Delsarte–Yudin bounds for 24 axes on ℝP³ with the soft-core repulsion 1/(1 + (r/0.7)³)

N = 24 undirected axes in ℝ⁴ act as classical particles. Two at an angle θ have the distance r = sin θ. (As unit quaternions they are orientations of a rigid body, and θ is half the rotation angle.) The energy E sums 1/(1 + (r/0.7)³) over all 276 pairs, and E₀ is its minimum. Particles may coincide.

Bounds are rounded outwards (lower ones down, upper ones up). Gaps and the slack on the trial come from the printed bounds.

Write 1/(1 + (r/0.7)³) as f(t), with t = cos²θ. The zonal polynomials of ℝP³ are P₁ = (4t − 1)/3, P₂ = (16t² − 12t + 1)/5, P₃ = (64t³ − 80t² + 24t − 1)/7, P₄ = (256t⁴ − 448t³ + 240t² − 40t + 1)/9, P₅ = (1024t⁵ − 2304t⁴ + 1792t³ − 560t² + 60t − 1)/11, … By the addition theorem, each structure factor S_k = 1 + (1/12) Σ_pairs P_k(t) is a sum of squares. For h = Σ c_k P_k,
E = 288 c₀ − 12 h(1) + Σ_pairs (f − h) + 12 Σ_(k≥1) c_k S_k,
so E₀ ≥ 288 c₀ − 12 h(1) if h ≤ f and c₁, c₂, … ≥ 0. Numerically f = 0.379 + 0.471 P₁ + 0.187 P₂ + 0.0203 P₃ − 0.0221 P₄ − 0.0185 P₅ − 0.00920 P₆ + … The negative P₄ term rules out h = f.

Linear programs find h, and interval arithmetic proves h ≤ f. The dual optimum (uncertified) gives a particle w partners at each contact point t, and its first negative S_k shows the least degree worth trying next.
degree | t (w) with w ≥ 0.01 | f(t) | lower bound | next S_k ≤ −0.002 (k ≤ 20) | seconds
1 | 0.217 (23) | 0.331 | 91.43 | S₂ = −2.9 | 0.03
2 | 0 (10.5), 0.4 (12.5) | 0.255, 0.425 | 95.875 | S₃ = −0.69 | 0.03
3 | 0 (10), 0.375 (12.8), 1 (0.2) | 0.255, 0.41, 1 | 95.984 | S₅ = −0.55 | 0.03
5 | 0.008 (10.5), 0.386 (12.3), 1 (0.17) | 0.258, 0.416, 1 | 96.010 | – | 0.04

The best of 300 descents has, numerically, the same distances around every particle. Its pairs lie at t = 0 (×60), 0.033 (×48), 1/8 (×48), 3/8 (×48), 0.467 (×48), 1/2 (×24), where f = 0.2554, 0.2652, 0.2953, 0.4097, 0.4682, 0.4924 (at the unrounded t). Its S_k start 0, 0, 0, 2.3, 1.1, 0.35. Its verified energy gives 96.010 ≤ E₀ ≤ 96.188. Random positions average 104.630, so the correlation energy (the amount that the upper bound saves) is 8.442. Relative to the correlation energy, the gap is 56% at degree 1, 3.7% at 2, 2.4% at 3 and 2.1% at 5.

A short certificate is exactly
h = 0.37492 + 0.4493 P₁ + 0.1613 P₂ + 0.0144 P₃,
with h ≤ f proved on 18 subintervals. It has h(1) = 0.99992 against f(1) = 1, so E₀ ≥ 95.977. Its slack on the trial is 0.211. From unrounded values, the S_k supply under 0.1% of that. The table shares out the rest, assigning the trial's pairs to the nearest local minimum of f − h.
t | P₁, P₂, P₃ | f | h | pairs | share of slack
0 | −0.333, 0.2, −0.143 | 0.25540 | 0.25536 | 156 | 53.2%
0.376 | 0.168, −0.25, 0.017 | 0.41033 | 0.41032 | 120 | 46.8%
1 | 1, 1, 1 | 1.00000 | 0.99992 | 0 | 0%

The same h gives E₀ ≥ 0.18746N² − 0.49996N for every N.
N | lower | upper
22 | 79.731 | 79.848
23 | 87.667 | 87.835
24 | 95.977 | 96.188
25 | 104.663 | 104.950
26 | 113.724 | 114.089